The best shape of cluster for the t–J model on the chain of edge-sharing hexagons at n = 3/4

Spin-½ electrons move on an infinite one-dimensional lattice with sites A, B, C and D in each cell, and the operators c are projected so that no site is doubly occupied. Each cell's bonds, with the far end's cell offset in brackets, are of two types:
  α (legs): A–B, C–D, B–A(1), D–C(1), with t = 1, J = 1.5
  β (rungs): A–C, with t = 1.5, J = 3.38
Coordination numbers are 3 for A and C, and 2 for B and D.

  H = Σ_bonds [−t T_ij + J(S_i·S_j − (1/4) n_i n_j)],

with T_ij = Σ_σ (c†_iσ c_jσ + h.c.), n_i = n_i↑ + n_i↓ and S_i the spin at i. There are n = 3/4 electrons per site, or 3 per cell, and e is the ground-state energy per site.

Which of these clusters of eight sites gives the highest lower bound on e? Sites are named by position, so B1 is site B of cell 1.
  (a) A0 B0 C0 A1 B1 A2 B2 A3
  (b) A0 B0 D0 A1 B1 C1 D1 A2
  (c) A0 B0 C0 A1 C1 D1 C2 D2
  (d) A0 B0 C0 A1 B1 C1 D1 A2
  (e) A0 B0 C0 A1 B1 C1 A2 C2
  (f) A0 B0 C0 D0 A1 B1 C1 A2
  (g) B0 A1 B1 C1 D1 A2 B2 C2
  (h) B0 A1 B1 C1 D1 A2 C2 D2
  (i) A0 B0 C0 D0 A1 B1 C1 D1

Bounds are rounded outwards (lower ones down, upper ones up). Gaps come from the printed numbers.

Averaging a ground state over the lattice's symmetries keeps its energy and gives equivalent terms equal means. The equivalent sites are A ~ C and B ~ D. So if a cluster operator h has the same total coefficient, for each type of term, as one cell of H − μ Σ n_i, then 4e − 3μ = ⟨h⟩, which is at least the lowest level λ of h over all sectors of particle number and Sᶻ. Each bound has its own best μ, and a cluster's means refer to a mixture of the lowest states of h with the right density. A cell has four α bonds and one β bond, so with the sites numbered as listed, equal weights are:
cluster | bonds | shape | weight of a bond (α, β) | of a site (A, B)
(a) | α 12 24 45 56 67 78, β 13 | path | 2/3, 1 | 2/5, 2/3
(b) | α 12 24 36 45 58 67, β 46 | tree | 2/3, 1 | 1/2, 1/2
(c) | α 12 24 56 67 78, β 13 45 | path | 4/5, 1/2 | 2/5, 2/3
(d) | α 12 24 45 58 67, β 13 46 | tree | 4/5, 1/2 | 2/5, 2/3
(e) | α 12 24 45 57, β 13 46 78 | tree | 1, 1/3 | 1/3, 1
(f) | α 12 25 34 47 56 68, β 13 57 | 6-ring, two dangling sites | 2/3, 1/2 | 2/5, 2/3
(g) | α 12 23 36 45 58 67, β 24 68 | 6-ring, two dangling sites | 2/3, 1/2 | 1/2, 1/2
(h) | α 12 23 36 45 57 78, β 24 67 | 6-ring, two dangling sites | 2/3, 1/2 | 1/2, 1/2
(i) | α 12 25 34 47 56 78, β 13 57 | 6-ring, two dangling sites | 2/3, 1/2 | 1/2, 1/2

Upper bounds come from trial states. Uncorrelated sites, filled at random, have energy about −0.3298. A Fermi sea with one fixed spin direction on each site (a net spin of 0.12 per site, densities that differ by up to 0.80 on equivalent sites) gives e ≤ −0.9817. Matrix-product states of bond dimension 16, 40 and 100 give e ≤ −1.3652, −1.3755 and −1.3774. A gap is the distance from a lower bound to −1.3774, relative to the energy −0.3298 + 1.3774 = 1.0476 gained over the uncorrelated sites.

Each bound is at its best μ. N lists the particle numbers in one optimal mixture, with uncertified probabilities.
cluster | equal weights | optimized weights | gap | N | seconds
(a) | −1.7819 | −1.6108 | 22% | 5 (0.01), 6 (0.80), 7 (0.19) | 0.9
(b) | −1.5823 | −1.4383 | 5.8% | 4 (0.01), 6 (0.97), 7 (0.02) | 0.5
(c) | −1.6401 | −1.5566 | 17% | 6 (0.84), 7 (0.16) | 0.8
(d) | −1.5837 | −1.4600 | 7.9% | 5 (0.038), 6 (0.726), 7 (0.232), others (0.004) | 1
(e) | −1.5437 | −1.4666 | 8.5% | 2 (0.02), 5 (0.01), 6 (0.62), 7 (0.25), 8 (0.10) | 0.8
(f) | −1.5061 | −1.4388 | 5.9% | 5 (0.102), 6 (0.584), 7 (0.314) | 0.8
(g) | −1.4850 | −1.4397 | 5.9% | 6 | 0.5
(h) | −1.4834 | −1.4246 | 4.5% | 6 | 0.4
(i) | −1.4970 | −1.4337 | 5.4% | 6 (0.998), others (0.002) | 0.6

Cluster (h) is best either way. Reweighting helps (a) most, by 0.1711.

The weights of (a), at μ = −0.78, round to
  h = −1.06 T_12 − 1.63 T_24 − 0.69 T_45 − 0.4 T_56 − 0.22 T_67 − 1.5 T_13 + 3.75 S_1·S_2 + 1.66 S_2·S_4 + 0.24 S_4·S_5 + 0.3 S_5·S_6 + 0.04 S_6·S_7 + 0.01 S_7·S_8 + 3.38 S_1·S_3 − 0.43 n_1 n_2 − 1.23 n_2 n_4 + 0.19 n_4 n_5 + 0.06 n_5 n_6 − 0.09 n_6 n_7 − 0.845 n_1 n_3 + 2.13 n_1 + 0.89 n_3 − 0.91 n_4 − 0.55 n_6 + 2.07 n_2 − 0.51 n_5.
With 0, 1, 2, … electrons the lowest levels are about 0.00, −1.98, −2.87, −3.53, −4.00, −4.101, −4.104, −4.101, −3.93. The proved minimum gives e ≥ [−4.1043 − 0.78 × 3]/4 ≥ −1.6111. A separate certificate, not shown, has less rounded coefficients, and its own minimum over all particle numbers gives −1.6108.

The weights of (i), at μ = −0.53, round to
  h = −0.24(T_12 + T_34)/2 − 2.1(T_25 + T_47)/2 − 1.66(T_56 + T_78)/2 − 1.5 T_57 + 0.96(S_1·S_2 + S_3·S_4)/2 + 3(S_2·S_5 + S_4·S_7)/2 + 2.04(S_5·S_6 + S_7·S_8)/2 + 0.11 S_1·S_3 + 3.27 S_5·S_7 − 0.02(n_1 n_2 + n_3 n_4)/2 − 0.95(n_2 n_5 + n_4 n_7)/2 − 0.53(n_5 n_6 + n_7 n_8)/2 + 0.18 n_1 n_3 − 1.025 n_5 n_7 − 0.08(n_1 + n_3)/2 + 1.14(n_5 + n_7)/2 + 0.93(n_2 + n_4)/2 + 0.13(n_6 + n_8)/2.
The levels are about 0.00, −1.79, −3.62, −3.80, −4.06, −4.141, −4.145, −4.127, −4.148. The proved minimum gives e ≥ [−4.1478 − 0.53 × 3]/4 ≥ −1.4345. A separate certificate with less rounded coefficients gives −1.4337.

For (h), at μ = −0.62, h is the sum over rows of the coefficient times the average of the operators.
operators | equal share | mean at equal shares (uncertified) | optimized coefficient, rounded
T_ij on α bonds, total −4:
  T_12, T_78 | 1/3 | 0.63 | −1.26
  T_23, T_57 | 1/3 | 0.18 | −1.74
  T_36, T_45 | 1/3 | 0.09 | −1
S_i·S_j on α bonds, total 6:
  S_1·S_2, S_7·S_8 | 1/3 | −0.09 | 1.61
  S_2·S_3, S_5·S_7 | 1/3 | −0.27 | 2.6
  S_3·S_6, S_4·S_5 | 1/3 | −0.42 | 1.79
n_i n_j on α bonds, total −1.5:
  n_1 n_2, n_7 n_8 | 1/3 | 0.13 | −1.22
  n_2 n_3, n_5 n_7 | 1/3 | 0.77 | −0.3
  n_3 n_6, n_4 n_5 | 1/3 | 0.87 | 0.02
n_i on A and C, total 1.24:
  n_2, n_7 | 1/2 | 0.85 | 0.61
  n_4, n_6 | 1/2 | 0.95 | 0.63
n_i on B and D, total 1.24:
  n_1, n_8 | 1/2 | 0.28 | 0.94
  n_3, n_5 | 1/2 | 0.92 | 0.3
The terms that leave no choice add −1.5(T_24 + T_67)/2 + 3.38(S_2·S_4 + S_6·S_7)/2 − 0.845(n_2 n_4 + n_6 n_7)/2.
The levels are about 0.00, −1.26, −2.44, −3.11, −3.790, −3.834, −3.839, −3.822, −3.821. The proved minimum gives e ≥ [−3.8393 − 0.62 × 3]/4 ≥ −1.4249. A separate certificate with less rounded coefficients gives −1.4246. Equal weights let ⟨n_3 n_6⟩ exceed ⟨n_1 n_2⟩ by 0.74, and the optimum brings both to about 0.51.

The gap 0.0472 of (h) splits among the terms of H by the difference of their uncertified means:
term | coefficient per site | mean in the bound | in the best trial state | part of the gap
T_ij on α bonds | −1 | 0.3732 | 0.3336 | 0.040
T_ij on β bonds | −0.375 | 0.1928 | 0.1697 | 0.009
S_i·S_j on α bonds | 1.5 | −0.2009 | −0.1776 | 0.035
n_i n_j on α bonds | −0.375 | 0.5117 | 0.5188 | −0.003
S_i·S_j on β bonds | 0.845 | −0.3928 | −0.4244 | −0.027
n_i n_j on β bonds | −169/800 | 0.7287 | 0.7600 | −0.007

Two shapes can share H, each adding its own λ. Pairing (h) with (a), (b), (c), (d), (e), (f), (g) or (i) gains nothing at this precision.

Result: −1.4246 ≤ e ≤ −1.3774, a gap of 4.5%. The lower bound comes from the separate certificate for cluster (h). The best mean-field energy found, −0.9817, is too high by 0.3957 to 0.4429.

With J set to zero, the optimized bounds become (a) −0.6698, (b) −0.6379, (c) −0.6516, (d) −0.6391, (e) −0.6388, (f) −0.6339, (g) −0.6378, (h) −0.6380 and (i) −0.6351, so now (f) is best.